Cutting planes from counting electrons and coupling spins: 7 electrons in 7 orbitals of Mn(CH₃)₃⁺ with its Mn–C10 bond stretched to 2.40 Å

Mn(CH₃)₃⁺, trigonal planar at the metal, with its Mn–C10 bond stretched from 2.02 to 2.40 Å. Its heavy atoms lie in the xz plane. Bond lengths in Å: Mn–C6 2.02. We keep 7 electrons in 7 localized ROHF/def2-SVP orbitals of the doublet, and freeze the other 44. Filled in the mean field: 1 = d(Mn), 2 = σ(Mn–C10), 3 = σ(Mn–C6). Half filled: 4 = dxy(Mn). Empty: 5 = σ*(Mn–C10), 6 = dyz(Mn), 7 = σ*(Mn–C6).

H = Σ h_pq E_pq + ½ Σ (pq|rs)(E_pq E_rs − δ_qr E_ps), where E_pq = a_p†a_q + b_p†b_q, and a and b annihilate up and down electrons. Our bounds are for this finite model, defined by these rounded integrals, with h_pq = h_qp, (pq|rs) = (qp|rs) = (rs|pq) and all others zero. Repulsion integrals under 15 were replaced by their mean field. All energies are in millihartree.
h11 = −4389, h22 = −3688, h33 = −3030, h44 = −4435, h55 = −2529, h66 = −4371, h77 = −3018, h12 = −8, h13 = −62, h15 = −51, h17 = −202, h23 = 265, h24 = 1, h25 = −897, h27 = 186, h34 = −1, h35 = −25, h37 = −547, h45 = 3, h57 = 174
(11|11) = 849, (11|22) = 599, (11|33) = 399, (11|44) = 814, (11|55) = 384, (11|66) = 800, (11|77) = 501, (22|22) = 555, (22|33) = 352, (22|44) = 619, (22|55) = 411, (22|66) = 602, (22|77) = 424, (33|33) = 481, (33|44) = 403, (33|55) = 275, (33|66) = 407, (33|77) = 409, (44|44) = 876, (44|55) = 395, (44|66) = 792, (44|77) = 509, (55|55) = 433, (55|66) = 383, (55|77) = 305, (66|66) = 842, (66|77) = 505, (77|77) = 434
(12|12) = 24, (14|14) = 24, (16|16) = 23, (17|17) = 23, (23|23) = 22, (24|24) = 23, (25|25) = 142, (26|26) = 21, (35|35) = 29, (37|37) = 111, (46|46) = 33, (47|47) = 16, (57|57) = 15, (67|67) = 15
(11|15) = 22, (11|17) = 55, (11|23) = −55, (11|25) = 211, (11|27) = −49, (11|37) = 133, (11|57) = −29, (22|17) = 34, (22|23) = −25, (22|25) = 124, (22|27) = −39, (22|35) = −31, (22|37) = 101, (33|13) = 18, (33|17) = 15, (33|23) = −49, (33|25) = 75, (33|35) = 46, (33|37) = −60, (33|57) = −38, (44|12) = 18, (44|15) = 30, (44|17) = 50, (44|23) = −53, (44|25) = 218, (44|27) = −49, (44|37) = 138, (44|57) = −29, (55|17) = 16, (55|25) = −16, (55|27) = −26, (55|35) = −50, (55|37) = 45, (55|57) = 16, (66|13) = 15, (66|17) = 53, (66|23) = −59, (66|25) = 213, (66|27) = −51, (66|37) = 132, (66|57) = −32, (77|17) = 27, (77|23) = −43, (77|25) = 113, (77|27) = −19, (77|35) = 17, (77|37) = 15, (77|57) = −34
(12|15) = 15, (17|25) = 18, (23|25) = −41, (23|57) = 15, (25|27) = −17, (25|35) = 21, (25|37) = 49, (25|57) = −28, (27|37) = −21, (35|37) = −32

How far can a lower bound on the energy E of the lowest doublet be raised by linear inequalities that can be derived by hand, with no new matrix conditions? The variational 2-RDM (two-electron reduced density matrix) lower bound, or bootstrap, is a semidefinite program. Its unknowns are the one- and two-body moments (expectation values), and it minimizes ⟨H⟩ under conditions that the true state meets. The moments that it finds, the minimizer, need not be those of any state. They can be taken real, and averaged over spin rotations and the changes of orbitals' signs that leave H unchanged. For an open shell, averaging over rotations makes the program smaller but the bound weaker. We start with the sum rules ⟨N⟩ = 7, ⟨E_pq N⟩ = 7⟨E_pq⟩ and ⟨S²⟩ = ¾, and with ⟨O†O⟩ ≥ 0 for every O that removes two electrons (the P condition), adds two (Q) or moves one (G). At each step we try several further conditions, and keep the cheapest that gains at least half as much as the best.

For orbital 1, say, n1 = E11, m1 = 2 − n1, q1 = n1 − 1, S1 is its spin, and z1, s1 and d1 project on zero, single and double occupation. A configuration lists the number of electrons in each orbital. The upper bound comes from a trial state, here the lowest doublet eigenvector, at −15935.356. Its main configurations, with their weights rounded down, are 0222010 45.8%, 2220010 22.0%, 1122010 10.9%, 1212010 3.1%, 0022210 3.1%, 1022110 2.4%. Numbers are computed in floating point unless they are called proved. Proved bounds are rounded outwards. Unproved energies and gains can be off by 1 in their last digit, as we round them so that they add up. Working uses the printed numbers, an expectation value given without working uses the unrounded moments, and a 0 may be a small number rounded.

Step 1. P, Q and G give −15977.668, which leaves a gap of 42.312. We show a few of the moments, rounded, in units of 10⁻³. We mostly pick ones that differ a lot from the trial state's, or that a test below depends on.
moment | meaning | trial state | minimizer
q1 | excess electrons in d(Mn) | −279 | 52
s1 | d(Mn) singly occupied | 213 | 759
s6 | dyz(Mn) singly occupied | 1000 | 509
S1·S5 | spin correlation of d(Mn) and σ*(Mn–C10) | −31 | −179
S5·S6 | spin correlation of σ*(Mn–C10) and dyz(Mn) | −9 | −122
E51 | an electron from d(Mn) to σ*(Mn–C10) | 86 | 49
E64² | a pair from dxy(Mn) to dyz(Mn) | 0 | −448
Against the trial state, the minimizer changes the terms of H that move no electrons by +7.88. Among the others, it saves most on moving an electron from d(Mn) to σ*(Mn–C10) (−20.25), then a pair from dxy(Mn) to dyz(Mn) (−14.80), then a pair from σ(Mn–C10) to σ*(Mn–C10) (−8.39).

To find the numbered tests, we scan thousands of simple inequalities at the minimizer, and pick a few that it breaks, favouring short ones with a large estimated gain. For contrast, we sometimes add one that it meets.

(1) While σ*(Mn–C10) holds one electron, the other orbitals have spin 0 or 1, to make ½ in all. Then S5·S = ½(S² + S5² − (S − S5)²) is ¾ or −¼. So S5·S ≥ −¼ s5.
⟨S5·S⟩ = ⟨¾ s5 + S1·S5 + S2·S5 + S3·S5 + S4·S5 + S5·S6 + S5·S7⟩ = ¾(169) + (−179) + (−17) + 28 + (−62) + (−122) + (−6) ≈ −231
⟨¼ s5 + S5·S⟩ = ¼(169) + (−231) ≈ −189, which is impossible. The trial state gives 14.5.

(2) W = 2 S1·S5 + S5·S6 vanishes unless σ*(Mn–C10) has an unpaired electron. If only orbital 1 has one too, W ≥ −3/2, and if only 6 has, W ≥ −¾. If both have, W is ¾ in the quartet and −¾ ± ½√3 in the doublets. So, rounding down, W ≥ −(13/8) s5.
⟨(13/8) s5 + 2 S1·S5 + S5·S6⟩ = (13/8)(169) + 2(−179) + (−122) ≈ −205, which is impossible. The trial state gives 72. Mixing in 205/277 ≈ 74% of the trial state would repair it, so alone it can close at most that much of the gap.

(3) Let F be the part of H on d(Mn) and dyz(Mn), with the mean field of electrons outside (2 in orbital 2, 2 in orbital 3, 1 in orbital 4), which makes h11 = −1615, h66 = −1598.5 and h16 = 0.
Diagonalizing it for each number of electrons and spin that can occur there, and rounding down to eighths, shows that F is at least: (0, 0) 0, (1, ½) −1615, (2, 0) −2394.5, (2, 1) −2436.5, (3, ½) −2402.5, (4, 0) −1582.
With X = n1 + n6 − 2 and T = S1 + S6, it follows that F ≥ L = −2394.5 − 395 X + 400 X² − 21 T². This is a subsystem constraint.
As plain numbers, the minimizer has ⟨F⟩ = −2189.6, ⟨X⟩ = −0.058, ⟨X²⟩ = 0.5158 and ⟨T²⟩ = 1.2836, so ⟨F − L⟩ = −2189.6 + 2394.5 + 395(−0.058) − 400(0.5158) + 21(1.2836) ≈ 2.63, so it holds. The trial state gives 9.82.

(4) Let T = S3 + S5, the spin of σ(Mn–C6) and σ*(Mn–C10), and R = S − T. They must couple to spin ½, so T·S = ½(S² + T² − R²) is 0 if T² = 0, and otherwise has these ranges: T² = ¾, −¼ to ¾; T² = 2, −½ to 1. So T² + 3 T·S ≥ 0.
⟨T²⟩ = ⟨¾ s3 + ¾ s5 + 2 S3·S5⟩ = ¾(143) + ¾(169) + 2(28) = 290
⟨T·R⟩ = ⟨S1·S3 + S2·S3 + S3·S4 + S3·S6 + S3·S7 + S1·S5 + S2·S5 + S4·S5 + S5·S6 + S5·S7⟩ = −116 + (−1) + (−82) + (−115) + (−5) + (−179) + (−17) + (−62) + (−122) + (−6) = −705
With T·S = T² + T·R, ⟨T² + 3 T·S⟩ = ⟨4 T² + 3 T·R⟩ = 4(290) + 3(−705) = −955, which is impossible. The trial state gives 72.

A triangle inequality says that the probabilities of an occupation pattern on three spin orbitals and of its opposite have a nonnegative sum.
A condition's cost is its number of Lagrange multipliers: one for an equation or inequality, and r(r + 1)/2 for each spin block with r rows, which makes 3724 for P, Q and G. Its gain is the rise in the bound when we add it and solve again.
condition | cost | gain
(1) alone | 1 | 6.495
(2) alone | 1 | 2.712
(4) alone | 1 | 11.547
(1) for every choice of orbitals | 7 | 12.683
(4) for every choice of orbitals | 21 | 12.481
(2) for every choice of orbitals | 210 | 4.570
all triangle inequalities | 728 | 2.531
We keep (4) alone, and the gap falls to 30.765.

Step 2.
moment | meaning | trial state | minimizer
s1 | d(Mn) singly occupied | 213 | 690
s6 | dyz(Mn) singly occupied | 1000 | 404
S1·S5 | spin correlation of d(Mn) and σ*(Mn–C10) | −31 | −140
S4·S6 | spin correlation of dxy(Mn) and dyz(Mn) | 4 | 86
E51 | an electron from d(Mn) to σ*(Mn–C10) | 86 | 39

(5) While dxy(Mn) holds one electron, the other orbitals have spin 0 or 1, to make ½ in all. Then S4·S = ½(S² + S4² − (S − S4)²) is ¾ or −¼. So S4·S ≤ ¾ s4.
⟨S4·S⟩ = ⟨¾ s4 + S1·S4 + S2·S4 + S3·S4 + S4·S5 + S4·S6 + S4·S7⟩ = ¾(48) + 68 + 1 + (−4) + (−17) + 86 + (−17) = 153
⟨¾ s4 − S4·S⟩ = ¾(48) − 153 = −117, which is impossible. The trial state gives 4.3.

(6) An odd number of electrons in d(Mn) leaves a net spin. With Y = q1 and T = S1 + 2 S2 + 2 S5, Y + 2Tz is odd, so its square is at least 1, and averaging over rotations gives 3Y² + 4T² ≥ 3.
⟨Y²⟩ = ⟨1 − s1⟩ = 1000 − 690 = 310
⟨T²⟩ = ⟨¾ s1 + 3 s2 + 3 s5 + 4 S1·S2 + 4 S1·S5 + 8 S2·S5⟩ = ¾(690) + 3(99) + 3(129) + 4(−65) + 4(−140) + 8(−19) = 229.5
⟨3Y² + 4T² − 3⟩ = 3(310) + 4(229.5) − 3000 = −1152, which is impossible. The trial state gives 284. So alone it can close at most 1152/1436 ≈ 80% of the gap.

(7) The spin of dyz(Mn) can couple to dxy(Mn) only while that holds one electron, and S4·S6 is −¾ in a singlet and ¼ in a triplet. So S4·S6 ≤ ¼ s4.
⟨¼ s4 − S4·S6⟩ = ¼(48) − 86 = −74, which is impossible. The trial state gives 0.1.

condition | cost | gain
(5) alone | 1 | 0.750
(6) alone | 1 | 0.717
(7) alone | 1 | 0.674
(1) alone | 1 | 0.120
(5), (6) and (7) | 3 | 1.603
(5) for every choice of orbitals | 7 | 2.123
(1) for every choice of orbitals | 7 | 1.136
(7) for every choice of orbitals | 42 | 0.834
(6) for every choice of orbitals | 105 | 0.886
The last addition has cut the gain of (1) from 6.495 to 0.120. We keep (5), (6) and (7), and the gap falls to 29.162.

Step 3.
moment | meaning | trial state | minimizer
d7 | σ*(Mn–C6) doubly occupied | 18 | 36
q1 | excess electrons in d(Mn) | −279 | 86
s6 | dyz(Mn) singly occupied | 1000 | 350
m2n5 | holes in σ(Mn–C10) times electrons in σ*(Mn–C10) | 308 | 460
E64² | a pair from dxy(Mn) to dyz(Mn) | 0 | −638

(8) The spin of σ*(Mn–C6) can't pair fully with σ(Mn–C10), dxy(Mn) and dyz(Mn) at once. They have spin j ≤ 3/2, and its product with a spin ½ is at least −(j + 1)/2. So S7·(S2 + S4 + S6) ≥ −(5/4) s7.
⟨(5/4) s7 + S2·S7 + S4·S7 + S6·S7⟩ = (5/4)(31) + (−13) + (−14) + (−41) = −29.25, which is impossible. The trial state gives 33. So alone it can close at most 29.25/62.25 ≈ 47% of the gap.

(9) An odd number of electrons in d(Mn), σ(Mn–C10) and σ*(Mn–C10) leaves a net spin. With Y = q1 + m2 − n5 and T = S1 + S2 + S5, Y + 2Tz is odd, so 3Y² + 4T² ≥ 3.
⟨Y²⟩ = ⟨1 + m2 + n5 − s1 + 2 z2 + 2 d5 + 2 q1m2 − 2 q1n5 − 2 m2n5⟩ = 1000 + 344 + 305 − 616 + 2(109) + 2(82) + 2(−148) − 2(−103) − 2(460) = 405
⟨T²⟩ = ⟨¾ s1 + ¾ s2 + ¾ s5 + 2 S1·S2 + 2 S1·S5 + 2 S2·S5⟩ = ¾(616) + ¾(126) + ¾(142) + 2(−46) + 2(−126) + 2(−15) = 289
⟨3Y² + 4T² − 3⟩ = 3(405) + 4(289) − 3000 = −629, which is impossible. The trial state gives 181. So alone it can close at most 629/810 ≈ 78% of the gap.

(10) An orbital that is empty or doubly occupied acts as a spin ½ (Anderson's pseudospin), which adding a pair flips. W = ¼[(n4 − 1)(n6 − 1) − (E46² + E64²)] is a product of the pseudospins of dxy(Mn) and dyz(Mn). It is ¼ or −¾ if neither is singly occupied, and otherwise 0. So W ≤ ¼(1 − s6).
⟨¼(1 − s6) − W⟩ = ⟨¼ − ¼ s6 − ¼ q4q6 + ½ E64²⟩ = 250 − ¼(350) − ¼(−469) + ½(−638) ≈ −39, which is impossible. The trial state gives 0.

condition | cost | gain
(8) alone | 1 | 0.190
(9) alone | 1 | 0.694
(10) alone | 1 | 0.150
(1) alone | 1 | 0.095
(1) for every choice of orbitals | 7 | 0.967
(10) for every choice of orbitals | 42 | 0.150
(9) for every choice of orbitals | 105 | 0.827
We keep (9) alone, and the gap falls to 28.468.

Step 4.
moment | meaning | trial state | minimizer
d7 | σ*(Mn–C6) doubly occupied | 18 | 37
s6 | dyz(Mn) singly occupied | 1000 | 312
q4q6 | excess electrons in dxy(Mn) times excess electrons in dyz(Mn) | 0 | −491
S1·S6 | spin correlation of d(Mn) and dyz(Mn) | 7 | 93
E64² | a pair from dxy(Mn) to dyz(Mn) | 0 | −616
Against the trial state, the minimizer changes the terms of H that move no electrons by +28.08. Among the others, it saves most on moving a pair from dxy(Mn) to dyz(Mn) (−20.32), then an electron from d(Mn) to σ*(Mn–C10) (−18.70), then a pair from σ(Mn–C10) to σ*(Mn–C10) (−12.22).

(11) The spin of σ*(Mn–C6) can't pair fully with dxy(Mn) and dyz(Mn) at once. They have spin j ≤ 1. So S7·(S4 + S6) ≥ −s7.
⟨s7 + S4·S7 + S6·S7⟩ = 30 + (−20) + (−38) = −28, which is impossible. The trial state gives 26.8. So alone it can close at most 28/54.8 ≈ 51% of the gap.

(12) While dyz(Mn) holds one electron, the other orbitals have spin 0 or 1, to make ½ in all. Then S6·S = ½(S² + S6² − (S − S6)²) is ¾ or −¼. So S6·S ≤ ¾ s6.
⟨S6·S⟩ = ⟨¾ s6 + S1·S6 + S2·S6 + S3·S6 + S4·S6 + S5·S6 + S6·S7⟩ = ¾(312) + 93 + 40 + 1 + 42 + (−3) + (−38) = 369
⟨¾ s6 − S6·S⟩ = ¾(312) − 369 = −135, which is impossible. The trial state gives 5.1.

(13) X = q1 + q4 + q6, the electrons in d(Mn), dxy(Mn) and dyz(Mn) less 3, takes integer values, so X² ≥ X.
⟨X⟩ = ⟨q1 + q4 + q6⟩ = 99 + 256 + (−211) = 144
⟨X²⟩ = ⟨3 − s1 − s4 − s6 + 2 q1q4 + 2 q1q6 + 2 q4q6⟩ = 3000 − 586 − 166 − 312 + 2(−167) + 2(−249) + 2(−491) = 122
⟨½X(X − 1)⟩ = ½(122) − ½(144) = −11, which is impossible. The trial state gives 22.1. So alone it can close at most 11/33.1 ≈ 33% of the gap.

condition | cost | gain
(11) alone | 1 | 0.211
(12) alone | 1 | 0.827
(13) alone | 1 | 0.060
(8) alone | 1 | 0.215
(11), (12) and (13) | 3 | 1.176
(12) for every choice of orbitals | 7 | 0.827
(1) for every choice of orbitals | 7 | 0.952
(13) for every choice of orbitals | 35 | 0.060
(11) for every choice of orbitals | 105 | 0.237
We keep (12) alone, and the gap falls to 27.641.

Step 5.
moment | meaning | trial state | minimizer
d7 | σ*(Mn–C6) doubly occupied | 18 | 36
s6 | dyz(Mn) singly occupied | 1000 | 457
m3n5 | holes in σ(Mn–C6) times electrons in σ*(Mn–C10) | 62 | 186
S4·S7 | spin correlation of dxy(Mn) and σ*(Mn–C6) | 0 | −35
E51 | an electron from d(Mn) to σ*(Mn–C10) | 86 | 53

(14) W = 3 S4·S7 + 2 S6·S7 vanishes unless σ*(Mn–C6) has an unpaired electron. If only orbital 4 has one too, W ≥ −9/4, and if only 6 has, W ≥ −3/2. If both have, W is 5/4 in the quartet and −5/4 ± ½√7 in the doublets. So, rounding down, W ≥ −(21/8) s7.
⟨(21/8) s7 + 3 S4·S7 + 2 S6·S7⟩ = (21/8)(30) + 3(−35) + 2(−34) ≈ −94, which is impossible. The trial state gives 70. So alone it can close at most 94/164 ≈ 57% of the gap.

(15) An odd number of electrons in d(Mn), σ(Mn–C6) and σ*(Mn–C10) leaves a net spin. With Y = q1 − m3 + n5 and T = S1 + S3 + S5, Y + 2Tz is odd, so 3Y² + 4T² ≥ 3.
⟨Y²⟩ = ⟨1 + m3 + n5 − s1 + 2 z3 + 2 d5 − 2 q1m3 + 2 q1n5 − 2 m3n5⟩ = 1000 + 216 + 292 − 662 + 2(42) + 2(85) − 2(38) + 2(−131) − 2(186) = 390
⟨T²⟩ = ⟨¾ s1 + ¾ s3 + ¾ s5 + 2 S1·S3 + 2 S1·S5 + 2 S3·S5⟩ = ¾(662) + ¾(132) + ¾(121) + 2(−88) + 2(−98) + 2(18) ≈ 350
⟨3Y² + 4T² − 3⟩ = 3(390) + 4(350) − 3000 = −430, which is impossible. The trial state gives 740. So alone it can close at most 430/1170 ≈ 37% of the gap.

(16) While σ*(Mn–C6) holds one electron, the other orbitals have spin 0 or 1, to make ½ in all. Then S7·S = ½(S² + S7² − (S − S7)²) is ¾ or −¼. So S7·S ≥ −¼ s7.
⟨S7·S⟩ = ⟨¾ s7 + S1·S7 + S2·S7 + S3·S7 + S4·S7 + S5·S7 + S6·S7⟩ = ¾(30) + (−8) + (−3) + (−7) + (−35) + (−8) + (−34) = −72.5
⟨¼ s7 + S7·S⟩ = ¼(30) + (−72.5) = −65, which is impossible. The trial state gives 6.9.

condition | cost | gain
(14) alone | 1 | 0.282
(15) alone | 1 | 0.190
(16) alone | 1 | 0.604
(14), (15) and (16) | 3 | 0.742
(16) for every choice of orbitals | 7 | 1.169
(1) for every choice of orbitals | 7 | 1.169
(15) for every choice of orbitals | 35 | 0.387
(11) for every choice of orbitals | 105 | 0.297
(14) for every choice of orbitals | 210 | 0.305
all triangle inequalities | 728 | 0.478
We keep (16) alone, and the gap falls to 27.037.

Erdahl's T1 condition is ⟨O†O + OO†⟩ ≥ 0 for any sum O of products of three annihilators. The three-body terms cancel. T2 is like T1, but for products of a creator followed by two annihilators. T2′ extends T2 by letting each of its two squares add its own single annihilators, on any of the same orbitals, to O.
These five additions cost 7, and close 36% of the gap. Leaving out each addition in turn would lose 12.526, 1.535, 0.608, 0.870 and 0.604. For comparison, P, Q and G would leave 16.769 with all of T1 at a cost of 6958, or 3.263 with all of T2′ at a cost of 74781. On top of all of T2′, our inequalities would still gain 0.635, so it doesn't imply them all.

For the member of the multiplet with Sz = S, which S₊ annihilates, instead of the average over rotations, P, Q and G alone would cost 10675 and leave an energy gap of 20.569.

For the conditions that we kept, the Lagrange multipliers write H as a constant plus terms with nonnegative expectation values (a sum-of-squares certificate, too long to print). Rounding them and the trial state, checking in exact arithmetic and rounding the result outwards proves −15962.393 ≤ E ≤ −15935.355.
Evaluating the certificate in the trial state shows where the remaining gap is, rounded so as to add up: 3.559 in P, 2.243 in Q, 19.570 in G, 1.112 in (4), 0.054 in (5), (6) and (7), 0.343 in (9), 0.058 in (12) and 0.098 in (16).